Is there a gap in a qutrit chain with the moves 01 ↔ 10, 02 ↔ 20 and 12 ↔ 21?

Each site of an infinite chain has the states |0⟩, |1⟩, |2⟩, and H = Σhᵢ, where hᵢ acts on 2 consecutive sites as 3P₁ + 3P₂ + P₃ + P₄, with orthogonal projectors on
P₁: |01⟩ − 2|10⟩
P₂: |02⟩ − |20⟩
P₃: |12⟩ − |21⟩
P₄: |11⟩
Bound Δ, the infimum of the positive spectrum over all finite defects and domain walls between zero-energy states.

Lower bounds on the levels εₘ are rounded down.

The moves conserve the counts N(1) and N(2). Up to period 3, the repeating patterns on which no term acts are 0 and 2.

On 3 sites, h₁+h₂ splits the strings on which it acts into connected classes:
001 010 100: [[3,−6,0], [−6,15,−6], [0,−6,12]]/5, eigenvalues 0, 9/5, 21/5
002 020 200 (and 1 more with this spectrum): [[3,−3,0], [−3,6,−3], [0,−3,3]]/2, eigenvalues 0, 3/2, 9/2
011 101 110: [[8,−6,0], [−6,15,−6], [0,−6,17]]/5, characteristic polynomial 25x³ − 200x² + 439x − 228, eigenvalues 0.754, 2.61, 4.64
012 021 102 120 201 210: [[11,−5,−12,0,0,0], [−5,20,0,0,−15,0], [−12,0,39,−15,0,0], [0,0,−15,20,0,−5], [0,−15,0,0,21,−12], [0,0,0,−5,−12,29]]/10, characteristic polynomial x(400x⁵ − 5600x⁴ + 28600x³ − 64800x² + 62901x − 20250), eigenvalues 0, 0.633, 1.38, 2.72, 4.20, …
111: 2
112 121 211: [[3,−1,0], [−1,2,−1], [0,−1,3]]/2, eigenvalues 1/2, 3/2, 2
122 212 221: [[1,−1,0], [−1,2,−1], [0,−1,1]]/2, eigenvalues 0, 1/2, 3/2

Lower bounds. Let εₘ be the least nonzero level of m consecutive terms with open ends. Terms more than 1 apart commute, so their products are ≥ 0, and ‖h‖ ≤ 3. Squaring the block and adding its translates, as Knabe did, then gives Δ ≥ (mεₘ − 3)/(m − 1), which no length below makes positive. A semidefinite program also looks for a γ for which H² − γH splits into positive m-term pieces and positive distant products, so Δ ≥ γ.
m | largest matrix | εₘ ≥ | in the class of | unknowns in the program | γ | seconds
2 | 6 | 1/2 | 112 | 4 | none | 0.02
3 | 12 | 0.2928 | 1122 | 40 | none | 0.04
4 | 30 | 0.1909 | 11222 | 312 | none | 0.1
5 | 90 | 0.1339 | 112222 | – | not run | 0.04
6 | 210 | 0.0990 | 1122222 | – | not run | 0.2

Upper bounds. H maps a finite defect in such patterns only to other shapes and positions of it, and any positive level among these is at least Δ (z is the Bloch phase per step, tried at ±1). A search of hundreds of defects for low levels gave these examples:
- …000 1 000… only hops, in steps of 1. On it 5H = 15 − 6z − 6z⁻¹. At z = 1 this is 3/5.
- …000 2 000… only hops, in steps of 1. On it 2H = 6 − 3z − 3z⁻¹. Its rank is 0 at z = 1 but 1 at z = −1. So a band rises continuously from zero, as about 1.5 times the squared change in wave number.

Hence Δ = 0, and no block of any length could give a positive bound.